A lower bound from overlapping impurity models for a benzenoid C₂₈H₁₆ cation of seven rings in the Hubbard model

The neutral parent is C₂₈H₁₆, with the SMILES c1ccc2c(c1)cc1c3cc4ccccc4c4cccc(c5cccc2c51)c43. Its 28 carbons, numbered in that order, have one π orbital each, and the 34 bonds are 1–2–3–4–5–6, 7–8–…–27, 1–6, 4–26, 5–7, 8–27, 9–28, 11–16, 17–28, 21–28 and 22–27. The Hamiltonian is H = −t Σ hᵢⱼ + U Σ nᵢ↑nᵢ↓, where hᵢⱼ = Σσ (c†ᵢσ cⱼσ + h.c.) hops along a bond. Here t = 1 and U = 2, so energies are in units of t.

We bound E₀, the lowest energy of this finite lattice model with 27 π electrons, by writing H as small impurity models plus free electrons.

Bounds are rounded outwards (lower ones down, upper ones up). Gaps and their percentages come from the printed numbers.

The Hückel levels are ±2.637, ±2.371, ±2.112, ±1.871, ±1.807, ±1.469, ±1.390, ±1.238, ±1.183, ±1 (twice), ±0.736, ±0.717 and ±0.355, so 27 free electrons leave an open shell, with one in the orbital at −0.355. The best determinant found gives −26.443 and a matrix-product state of bond dimension 320 gives E₀ ≤ −28.097. The difference, 1.654, serves as the correlation energy.

Let P be the spin-summed density matrix of free electrons at a temperature τ. For τ = 0.5, the best of seven tried for single atoms, the chemical potential is −0.12 and the occupations, each rounded from its full value, are 1.99, 1.98, 1.96, 1.94, 1.93, 1.87, 1.85, 1.81, 1.79, 1.71 (×2), 1.55, 1.54, 1.23, 0.56, 0.32, 0.31, 0.19 (×2), 0.14, 0.12, 0.09, 0.08, 0.04 (×2), 0.02 and 0.01 (×2). In P, atom i is tied to just one other orbital, its bath fᵢ ∝ Σ Pᵢⱼcⱼ over j ≠ i. Since 2n↑n↓ = (n − 1)² + (n − 1), we take from H, for each atom, the two-orbital piece (nᵢ − 1)² − vΣσ(c†ᵢσfᵢσ + h.c.) + a(nᵢ − 1) + b(Σσ f†ᵢσfᵢσ − 1), with fᵢ normalized. What remains has no interaction, and the lowest energies of all the parts add up to a lower bound, although the fᵢ overlap. A piece's lowest energy is taken over all electron numbers. Below, fᵢ is row i of 100P, rounded and without its smallest entries, for the first of the equivalent atoms; v, a and b are tuned; and the slack is the piece's mean in the symmetry-averaged trial state less its bound.

atoms | fᵢ ∝ | v | a | b | energy ≥ | slack
1, 13 | 58c₆ + 56c₂ − 15c₄ − 7c₇ + 4c₂₇ + 3c₂₅ | 0.5 | 0.4 | 0.3 | −0.6198 | 0.048
2, 14 | 58c₃ + 56c₁ − 15c₅ − 6c₂₆ + 4c₈ | 0.48 | 0.48 | 0.38 | −0.5880 | 0.057
3, 15 | 58c₂ + 52c₄ − 17c₆ − 8c₂₅ − 6c₂₇ − 4c₇ + 3c₂₃ | 0.48 | 0.42 | 0.29 | −0.5853 | 0.053
4, 16 | 52c₃ + 47c₅ + 45c₂₆ − 15c₁ − 12c₈ − 6c₂₄ − 3c₂₂ | 0.52 | 0.5 | 0.42 | −0.6551 | 0.067
5, 11 | 51c₆ + 51c₇ + 47c₄ − 15c₂ − 11c₂₇ − 5c₉ − 5c₂₅ + 3c₂₃ | 0.64 | 0.33 | 0.28 | −0.8747 | 0.055
6, 12 | 58c₁ + 51c₅ − 17c₃ − 7c₈ − 3c₂₆ | 0.45 | 0.45 | 0.35 | −0.5364 | 0.066
7, 10 | 53c₈ + 51c₅ − 13c₂₆ − 8c₁₀ − 7c₁ − 5c₂₂ − 5c₂₈ − 4c₃ + 4c₂₄ | 0.41 | 0.51 | 0.3 | −0.4744 | 0.089
8, 9 | 53c₇ + 47c₂₇ + 45c₉ − 12c₄ − 10c₂₁ − 7c₆ − 5c₁₁ + 4c₂ − 4c₁₇ − 4c₂₃ − 4c₂₅ + 3c₁₉ | 0.5 | 0.45 | 0.35 | −0.6198 | 0.074
17, 26 | 52c₁₈ + 48c₂₈ + 45c₁₆ − 15c₂₀ − 13c₁₀ − 6c₁₄ − 4c₈ − 3c₁₂ − 3c₂₂ | 0.54 | 0.44 | 0.35 | −0.6916 | 0.061
18, 25 | 58c₁₉ + 52c₁₇ − 15c₂₁ − 8c₁₅ − 5c₁₁ − 4c₉ + 3c₁₃ + 3c₂₃ + 3c₂₇ | 0.42 | 0.43 | 0.31 | −0.4800 | 0.067
19, 24 | 58c₁₈ + 58c₂₀ − 14c₂₈ − 6c₁₆ − 6c₂₂ + 4c₁₀ + 3c₈ | 0.51 | 0.42 | 0.35 | −0.6368 | 0.049
20, 23 | 58c₁₉ + 52c₂₁ − 15c₁₇ − 7c₂₃ − 6c₂₇ − 4c₉ + 3c₁₁ + 3c₁₅ + 3c₂₅ | 0.43 | 0.42 | 0.32 | −0.4965 | 0.065
21, 22 | 52c₂₀ + 48c₂₈ + 45c₂₂ − 15c₁₈ − 10c₈ − 6c₂₄ − 5c₁₀ − 3c₁₆ − 3c₂₆ | 0.52 | 0.49 | 0.42 | −0.6548 | 0.068
27, 28 | 48c₂₂ + 48c₂₆ + 47c₈ − 14c₂₄ − 11c₅ − 11c₂₈ − 6c₃ − 6c₂₀ − 5c₁₀ + 4c₁ + 3c₁₈ | 0.55 | 0.4 | 0.35 | −0.7088 | 0.059

The 28 pieces add up to at least −17.244. H's one-body matrix less theirs has eigenvalues e = −2.3720, −2.0638, −1.8397, −1.6066, −1.6057, −1.2700, −1.1632, −1.0378, −0.9485, −0.7918, −0.7718, −0.6305, −0.6234, −0.6215, −0.6210, −0.6194, −0.6144, −0.5842, −0.5646, −0.5367, −0.4978, −0.4474, −0.4423, −0.2063, −0.1314, 0.0024, 0.2310 and 0.5585, and the remainder is Σ e(n − 1) over those orbitals, plus (U/2)(27 − 28) = −1. With 27 electrons Σ e(n − 1) is at least −12.252, so E₀ ≥ −1 − 12.252 − 17.244 = −30.496. The 28 pieces' slacks add up to 1.756, which is 73% of the 2.399 between this and the upper bound.

With P unrounded, τ sets how far the baths reach. A piece can also be a bond with its baths (orthogonalized to it and each other), any one-body terms and tuned shares of U. Each bound is found and verified in about 0.3 s for atoms and 1.7 s for bonds, and gaps are shares of the correlation energy.

τ | neighbours' share of Σ Pᵢⱼ², i ≠ j | E₀ ≥ from 28 atoms | gap | E₀ ≥ from 34 bonds | gap
0.1 | 87% | −31.158 | 185% | −29.681 | 96%
0.2 | 88% | −31.120 | 183% | −29.581 | 90%
0.3 | 90% | −30.847 | 166% | −29.443 | 81%
0.5 | 94% | −30.534 | 147% | −29.286 | 72%
0.7 | 97% | −30.626 | 153% | −29.280 | 72%
1 | 99% | −30.927 | 171% | −29.387 | 78%
2 | 99.9% | −31.518 | 207% | −29.665 | 95%

Without baths, the bounds and gaps are −39.414 (684%) for atoms, −36.627 (516%) for bonds and −33.089 (302%) for triples. At best, −29.280 ≤ E₀ ≤ −28.097. At other U, the best of those temperatures give:

U | best determinant | E₀ ≤ | τ | E₀ ≥ from atoms | gap | τ | E₀ ≥ from bonds | gap
1 | −32.918 | −33.322 | 0.3 | −34.365 | 258% | 0.3 | −33.841 | 128%
4 | −16.358 | −20.244 | 1 | −25.060 | 124% | 1 | −22.352 | 54%
8 | −9.359 | −12.536 | 2 | −18.792 | 197% | 2 | −15.568 | 95%